Bazley against Temple for masses 1.2, 1 and 200 and charges −1, −1 and 10

In the 3D continuum (ħ = 1), three particles with masses 1.2, 1 and 200 and charges −1, −1 and 10 have
H = 5p₁²/12 + p₂²/2 + p₃²/400 + 1/r₁₂ − 10/r₁₃ − 10/r₂₃.
E is the bottom of the spectrum at zero total momentum.

Final and intermediate bounds are rounded outwards (lower ones down, upper ones up), with the masses around a fixed centre rounded up. Gaps come from the printed bounds.

1. Bazley's projection. Since p₃² = (p₁ + p₂)² = p₁²/5 − p₂²/4 + (5/4)(0.8p₁ + p₂)², the kinetic energy is at least that of masses 1.20 and 1.01 around a fixed centre. Without 1/r₁₂ the ground state is exp(−12r₁₃ − 10.1r₂₃), at −60 − 101/2 = −221/2, and the next level is 303/8 higher. That alone gives E ≥ −110.5. The bare ground state has ⟨r₁₂⟩ = 3/24 + 3/20.2 − (3·12² + 7·12·10.1 + 3·10.1²)/(2·22.1³) ≤ 0.2001, so by Cauchy–Schwarz 1/r₁₂ is at least 1/0.2001 times its projector. That lifts this one state and leaves the next level where it is.
E ≥ −221/2 + min(1/0.2001, 303/8) ≥ −105.503. It also shows that H's second level is at least −72.625.

2. Unscreened exponents. For ψ = exp(−11.9r₁₃ − 9.95r₂₃),
Hψ/ψ = −10474267/96000 − 143/(6000r₁₃) − 0.00025/r₂₃ + 1/r₁₂ − 0.592025·cos θ, with θ the angle at 3.
1/r₁₃ has mean and standard deviation 11.9, and 1/r₂₃ has 9.95; cos θ has mean 0 and variance 1/3. These are independent. Particle 2's cloud has the potential 1/r − (9.95 + 1/r)e^(−19.9r), and ⟨1/r₁₂²⟩ = ∫k dk/((1 + k²/566.44)(1 + k²/396.01))².
⟨1/r₁₂⟩ = 11.9·9.95·(11.9² + 3·11.9·9.95 + 9.95²)/21.85³ ≈ 6.76295
⟨1/r₁₂²⟩ = 2·118.405²·240.6125/42.6075² − 8·118.405⁴·ln(11.9/9.95)/42.6075³ ≈ 78.1831, so Var(1/r₁₂) ≈ 32.446
⟨1/(r₁₂r₁₃)⟩ = 11.9²·9.95·31.8/21.85² ≈ 93.8515, so their covariance is about 13.372
⟨1/(r₁₂r₂₃)⟩ = 9.95²·11.9·33.75/21.85² ≈ 83.2845, so their covariance is about 15.993
⟨cos θ/r₁₂⟩ = 118.405²/21.85³ ≈ 1.3440
H's mean is −10474267/96000 − (143/6000)·11.9 − 0.00025·9.95 + 6.76295, between −102.631 and −102.630, so E ≤ −102.630. Its variance, about ((143/6000)·11.9)² + (0.00025·9.95)² + 0.592025²/3 + 32.446 − (143/3000)·13.372 − 0.0005·15.993 − 1.18405·1.3440, is at most 30.41.
Temple's inequality, mean − variance/(second level − mean), gives E ≥ −102.631 − 30.41/(102.630 − 72.625) ≥ −103.645.

3. Screened exponents. For ψ = exp(−11.6r₁₃ − 9.6r₂₃),
Hψ/ψ = −770351/7500 − 413/(1500r₁₃) − 0.352/r₂₃ + 1/r₁₂ − 0.5568·cos θ.
1/r₁₃ has mean and standard deviation 11.6, and 1/r₂₃ has 9.6.
⟨1/r₁₂⟩ = 11.6·9.6·(11.6² + 3·11.6·9.6 + 9.6²)/21.2³ ≈ 6.55435
⟨1/r₁₂²⟩ = 2·111.36²·226.72/42.4² − 8·111.36⁴·ln(11.6/9.6)/42.4³ ≈ 73.4481, so Var(1/r₁₂) ≈ 30.489
⟨1/(r₁₂r₁₃)⟩ = 11.6²·9.6·30.8/21.2² ≈ 88.5251, so their covariance is about 12.495
⟨1/(r₁₂r₂₃)⟩ = 9.6²·11.6·32.8/21.2² ≈ 78.0194, so their covariance is about 15.098
⟨cos θ/r₁₂⟩ = 111.36²/21.2³ ≈ 1.3015
H's mean is −770351/7500 − (413/1500)·11.6 − 0.352·9.6 + 6.55435, between −102.733 and −102.732, so E ≤ −102.732. Its variance, about ((413/1500)·11.6)² + (0.352·9.6)² + 0.5568²/3 + 30.489 − (413/750)·12.495 − 0.704·15.098 − 1.1136·1.3015, is at most 33.26.
Temple's inequality gives E ≥ −102.733 − 33.26/(102.732 − 72.625) ≥ −103.838.

4. Retuned exponents, aimed at Temple's bound. For ψ = exp(−11.8r₁₃ − 9.8r₂₃),
Hψ/ψ = −1599373/15000 − 323/(3000r₁₃) − 0.151/r₂₃ + 1/r₁₂ − 0.5782·cos θ.
1/r₁₃ has mean and standard deviation 11.8, and 1/r₂₃ has 9.8.
⟨1/r₁₂⟩ = 11.8·9.8·(11.8² + 3·11.8·9.8 + 9.8²)/21.6³ ≈ 6.68065
⟨1/r₁₂²⟩ = 2·115.64²·235.28/43.2² − 8·115.64⁴·ln(11.8/9.8)/43.2³ ≈ 76.3012, so Var(1/r₁₂) ≈ 31.670
⟨1/(r₁₂r₁₃)⟩ = 11.8²·9.8·31.4/21.6² ≈ 91.8358, so their covariance is about 13.004
⟨1/(r₁₂r₂₃)⟩ = 9.8²·11.8·33.4/21.6² ≈ 81.1284, so their covariance is about 15.658
⟨cos θ/r₁₂⟩ = 115.64²/21.6³ ≈ 1.3270
H's mean is −1599373/15000 − (323/3000)·11.8 − 0.151·9.8 + 6.68065, between −102.695 and −102.694, so E ≤ −102.694. Its variance, about ((323/3000)·11.8)² + (0.151·9.8)² + 0.5782²/3 + 31.670 − (323/1500)·13.004 − 0.302·15.658 − 1.1564·1.3270, is at most 26.53.
Temple's inequality gives E ≥ −102.695 − 26.53/(102.694 − 72.625) ≥ −103.578.

Result: −103.578 ≤ E ≤ −102.732. Relative to the trial state's total binding, 102.732, the gaps are 7.6% (no repulsion), 2.7% (Bazley), 0.89% (Temple, unscreened exponents), 1.1% (Temple, screened exponents) and 0.82% (Temple, retuned exponents). A large basis gives −102.790 (uncertified), 0.788 above the lower bound and 0.058 below the upper. By Eckart's inequality, the ground state's weight in exp(−11.6r₁₃ − 9.6r₂₃) is at least (102.732 − 72.625)/(103.578 − 72.625) ≥ 0.972.

Second case. Three particles with masses 1.2, 1 and 200 and charges −3/4, −1 and 10 have
H = 5p₁²/12 + p₂²/2 + p₃²/400 + 3/(4r₁₂) − 15/(2r₁₃) − 10/r₂₃.

1. Bazley's projection. Dropping p₃²/400 leaves the masses 1.2 and 1 around a fixed centre. Without 3/(4r₁₂) the ground state is exp(−9r₁₃ − 10r₂₃), at −135/4 − 50 = −335/4, and the next level is 405/16 higher. That alone gives E ≥ −83.75. The bare ground state has ⟨r₁₂⟩ = 3/18 + 3/20 − (3·9² + 7·9·10 + 3·10²)/(2·19³) ≤ 0.2312, so by Cauchy–Schwarz 3/(4r₁₂) is at least (3/4)/0.2312 times its projector.
E ≥ −335/4 + min((3/4)/0.2312, 405/16) ≥ −80.507. It also shows that H's second level is at least −58.438.

2. Unscreened exponents. For ψ = exp(−8.95r₁₃ − 9.95r₂₃),
Hψ/ψ = −19998013/240000 + 37/(12000r₁₃) − 0.00025/r₂₃ + 3/(4r₁₂) − 0.4452625·cos θ, with θ the angle at 3.
1/r₁₃ has mean and standard deviation 8.95, and 1/r₂₃ has 9.95; cos θ has mean 0 and variance 1/3. These are independent. Particle 2's cloud has the potential 1/r − (9.95 + 1/r)e^(−19.9r), and ⟨1/r₁₂²⟩ = ∫k dk/((1 + k²/320.41)(1 + k²/396.01))².
⟨1/r₁₂⟩ = 8.95·9.95·(8.95² + 3·8.95·9.95 + 9.95²)/18.9³ ≈ 5.88642
⟨1/r₁₂²⟩ = 2·89.0525²·179.105/18.9² − 8·89.0525⁴·ln(9.95/8.95)/18.9³ ≈ 59.1690, so Var(1/r₁₂) ≈ 24.519
⟨1/(r₁₂r₁₃)⟩ = 8.95²·9.95·28.85/18.9² ≈ 64.3712, so their covariance is about 11.688
⟨1/(r₁₂r₂₃)⟩ = 9.95²·8.95·27.85/18.9² ≈ 69.0829, so their covariance is about 10.513
⟨cos θ/r₁₂⟩ = 89.0525²/18.9³ ≈ 1.1746
H's mean is −19998013/240000 + (37/12000)·8.95 − 0.00025·9.95 + (3/4)·5.88642, between −78.886 and −78.885, so E ≤ −78.885. Its variance, about ((37/12000)·8.95)² + (0.00025·9.95)² + 0.4452625²/3 + (9/16)·24.519 + 0.004625·11.688 − 0.000375·10.513 − 0.66789375·1.1746, is at most 13.13.
Temple's inequality, mean − variance/(second level − mean), gives E ≥ −78.886 − 13.13/(78.885 − 58.438) ≥ −79.529.

3. Screened exponents. For ψ = exp(−8.6r₁₃ − 9.8r₂₃),
Hψ/ψ = −47557/600 − 871/(3000r₁₃) − 0.151/r₂₃ + 3/(4r₁₂) − 0.4214·cos θ.
1/r₁₃ has mean and standard deviation 8.6, and 1/r₂₃ has 9.8.
⟨1/r₁₂⟩ = 8.6·9.8·(8.6² + 3·8.6·9.8 + 9.8²)/18.4³ ≈ 5.72067
⟨1/r₁₂²⟩ = 2·84.28²·170/22.08² − 8·84.28⁴·ln(9.8/8.6)/22.08³ ≈ 55.9001, so Var(1/r₁₂) ≈ 23.174
⟨1/(r₁₂r₁₃)⟩ = 8.6²·9.8·28.2/18.4² ≈ 60.3721, so their covariance is about 11.174
⟨1/(r₁₂r₂₃)⟩ = 9.8²·8.6·27/18.4² ≈ 65.8686, so their covariance is about 9.8060
⟨cos θ/r₁₂⟩ = 84.28²/18.4³ ≈ 1.1402
H's mean is −47557/600 − (871/3000)·8.6 − 0.151·9.8 + (3/4)·5.72067, between −78.948 and −78.947, so E ≤ −78.947. Its variance, about ((871/3000)·8.6)² + (0.151·9.8)² + 0.4214²/3 + (9/16)·23.174 − 0.4355·11.174 − 0.2265·9.8060 − 0.6321·1.1402, is at most 13.72.
Temple's inequality gives E ≥ −78.948 − 13.72/(78.947 − 58.438) ≥ −79.617.

4. Retuned exponents, aimed at Temple's bound. For ψ = exp(−8.8r₁₃ − 9.9r₂₃),
Hψ/ψ = −1961047/24000 − 46/(375r₁₃) − 0.0505/r₂₃ + 3/(4r₁₂) − 0.4356·cos θ.
1/r₁₃ has mean and standard deviation 8.8, and 1/r₂₃ has 9.9.
⟨1/r₁₂⟩ = 8.8·9.9·(8.8² + 3·8.8·9.9 + 9.9²)/18.7³ ≈ 5.81950
⟨1/r₁₂²⟩ = 2·87.12²·175.45/20.57² − 8·87.12⁴·ln(9.9/8.8)/20.57³ ≈ 57.8390, so Var(1/r₁₂) ≈ 23.972
⟨1/(r₁₂r₁₃)⟩ = 8.8²·9.9·28.6/18.7² ≈ 62.7023, so their covariance is about 11.491
⟨1/(r₁₂r₂₃)⟩ = 9.9²·8.8·27.5/18.7² ≈ 67.8270, so their covariance is about 10.214
⟨cos θ/r₁₂⟩ = 87.12²/18.7³ ≈ 1.1607
H's mean is −1961047/24000 − (46/375)·8.8 − 0.0505·9.9 + (3/4)·5.81950, between −78.926 and −78.925, so E ≤ −78.925. Its variance, about ((46/375)·8.8)² + (0.0505·9.9)² + 0.4356²/3 + (9/16)·23.972 − 0.184·11.491 − 0.07575·10.214 − 0.6534·1.1607, is at most 11.32.
Temple's inequality gives E ≥ −78.926 − 11.32/(78.925 − 58.438) ≥ −79.479.

Result: −79.479 ≤ E ≤ −78.947. Relative to the trial state's total binding, 78.947, the gaps are 6.1% (no repulsion), 2.0% (Bazley), 0.74% (Temple, unscreened exponents), 0.85% (Temple, screened exponents) and 0.67% (Temple, retuned exponents). A large basis gives −78.981 (uncertified). By Eckart's inequality, the ground state's weight in exp(−8.6r₁₃ − 9.8r₂₃) is at least (78.947 − 58.438)/(79.479 − 58.438) ≥ 0.974.